A donor with three different masses

The masses along x, y and z are 1, 5/3 and 4. In effective atomic units H = ½p_x² + 0.3p_y² + 0.125p_z² − 1/r. Enclose E, the lowest level with even parity under x → −x, odd parity under y → −y and even parity under z → −z, in the 3D continuum.

Bounds are rounded outwards (lower ones down, upper ones up). Gaps and percentages come from the printed numbers.

Lowering every inverse mass to 0.25 leaves a Coulomb level with n = 2, so E ≥ −1/(2·0.25·2²) ≥ −0.5000. The kinetic energy contains 0.125(p_x² + p_y² + p_z²) and 0.175(p_x² + p_y²). Each can take part of the charge, as a Coulomb problem in 3 and 2 dimensions with n ≥ 2 and 3/2. Shares in the ratio 1 : 0.7875 give E ≥ −1/3.575 ≥ −0.2798. From above, the trial function r e^(−λr) with nℓ, abs(m) = 2p, 1 has ⟨H⟩ = 0.305λ² − 0.5λ, and λ = 0.82 gives E ≤ −0.2049.

To prove E ≥ ε, show that H − ε has no negative eigenvalue. For a share t of the kinetic energy, write H − ε = [t(p² + λ²)/2 − 1/r] + W. The bracket is diagonal in the Sturmians, which are Coulomb functions with the common exponent λ and ⟨1/r⟩ = 1. Its entries are tλn − 1, with n = radial nodes + ℓ + 1, so only the first few are negative. W is a sum of squares ‖Xψ‖². Projecting each Xψ on a few Sturmians can only lower it, and leaves a finite matrix (Bazley–Fox).

Take t = 0.25, λ = 1.35 and ε = −0.2279, so that W = 0.375p_x² + 0.175p_y² + 0.0000875. Drop the last term, which is positive. Let c₁ to c₈ be ψ's coefficients on (nℓ, abs(m)) = (2p, 1), (3p, 1), (4p, 1), (4f, 3), (4f, 1), (5p, 1), (5f, 3), (5f, 1). The bracket is nonnegative on all others, and on these it gives
  −0.325c₁² + 0.0125c₂² + 0.35c₃² + 0.35c₄² + 0.35c₅² + 0.6875c₆² + 0.6875c₇² + 0.6875c₈².
Projected on n ≤ 4, the term in p_x² adds
  0.1929(c₁ + (3/8)c₂ − (√10/10)c₃ − (3/2)c₄ + (√15/10)c₅ − (3√5/40)c₆ − (3√2/8)c₇ + (√30/40)c₈)²
  + 0.1898(c₂ − (√5/5)c₆ − √2 c₇ + (√30/15)c₈)².
The term in p_y² adds
  0.2775(c₁ + (33/74)c₂ − (8√10/185)c₃ + (18/37)c₄ + 0.3768c₅ − (6√5/185)c₆ + (9√2/74)c₇ + (9√30/370)c₈)²
  + 0.3161(c₂ + (7√10/55)c₃ − (1/33)c₄ − (√15/165)c₅ − (4√5/55)c₆ + (3√2/11)c₇ + (3√30/55)c₈)²
  + 0.2706(c₃ − (√10/42)c₄ − (√6/42)c₅ + (√2/2)c₆ − (2√5/21)c₇ − (2√3/21)c₈)²
  + 0.1350(c₄ + (√2/4)c₇)²
  + 0.1350(c₅ + (√2/4)c₈)²
  + 0.1181(c₆)²
  + 0.1181(c₇)²
  + 0.1181(c₈)².
The sum has the diagonal 0.145, 0.601, 0.696, 0.987, 0.554, 0.994, 1.32, 0.892. Eliminating c₈ down to c₁ gives the pivots 0.892, 1.32, 0.983, 0.548, 0.942, 0.656, 0.498, 0.0034. With no negative pivots, E ≥ −0.2279.

Now every square is projected on n ≤ N + 1 and ℓ ≤ max ℓ + 1. The upper bound is Rayleigh–Ritz's on n ≤ N, with its own λ, and both are checked in interval arithmetic.
N | max ℓ | functions | λ | t | lower | upper | gap/binding | seconds, given λ
2 | 1 | 1 | 1.3 | 0.25 | −0.231 | −0.204 | 0.12 | 0.05
3 | 2 | 2 | 1.3 | 0.24 | −0.228 | −0.204 | 0.11 | 0.04
4 | 3 | 5 | 1.3 | 0.25 | −0.21743 | −0.2153 | 0.0098 | 0.04
6 | 5 | 14 | 1.5 | 0.19 | −0.21660 | −0.21635 | 0.0012 | 0.05
8 | 7 | 30 | 1.5 | 0.19 | −0.216498 | −0.216447 | 2.4e-4 | 0.06
11 | 10 | 70 | 2 | 0.1 | −0.2164696 | −0.2164606 | 4.2e-5 | 0.09
15 | 11 | 154 | 2 | 0.1 | −0.21646337 | −0.21646246 | 4.2e-6 | 0.1
21 | 13 | 336 | 2.5 | 0.069 | −0.216462698 | −0.216462630 | 3.1e-7 | 0.4
The binding energy obeys 0.216462630 ≤ −E ≤ 0.216462698, and relative gaps use its lower end. The earlier lower bounds fall short of the best upper one by 131% (heaviest mass), 29% (split charge) and 5.3% (the worked projection).

At N = 11 and ε = −0.2164696, W = 0.45p_x² + 0.25p_y² + 0.075p_z² + 0.0164696. Without the term in p_x², the bound is −0.33; without p_y², the bound is −0.57; without p_z², the bound is −0.244.

Keeping only the lowest angular momenta, at N = 11 and the same λ, with t searched afresh:
max ℓ | its weight in ψ at N = 21 (uncertified) | lower | upper
1 | 0.95412 | −0.234 | −0.204
3 | 0.04383 | −0.21721 | −0.21563
5 | 0.00195 | −0.216508 | −0.216407
7 | 9.5e-5 | −0.2164719 | −0.2164575

The best Ritz function's moments (uncertified), with the first trial's in brackets, are ⟨1/r⟩ ≈ 0.433 (0.410), ⟨x²⟩ ≈ 2.92 (2.23), ⟨y²⟩ ≈ 6.14 (6.69), ⟨z²⟩ ≈ 1.14 (2.23), ⟨p_x²⟩ ≈ 0.105 (0.134), ⟨p_y²⟩ ≈ 0.440 (0.403) and ⟨p_z²⟩ ≈ 0.255 (0.134).

Other levels, bounded the same way:
sector | level | lower | upper | level − E ≥ | ≤
even in x, even in y, even in z | 1 | −0.89944 | −0.89934 | −0.68298 | −0.68287
even in x, even in y, odd in z | 1 | −0.29923 | −0.29921 | −0.08277 | −0.08274
even in x, odd in y, odd in z | 1 | −0.11870 | −0.11868 | 0.09776 | 0.09779

The sector's lowest level of H + gp_z² is concave in g, and its slope is the mean ⟨p_z²⟩. So the chords between lower bounds at ±g and E ≤ −0.216462630 enclose that mean.
g | lower at g | lower at −g | mean ≥ | ≤
0.04 | −0.207406058 | −0.228340296 | 0.226 | 0.297
0.004 | −0.215455711 | −0.217496752 | 0.2517 | 0.2586
0.0004 | −0.216360806 | −0.216564860 | 0.2545 | 0.2556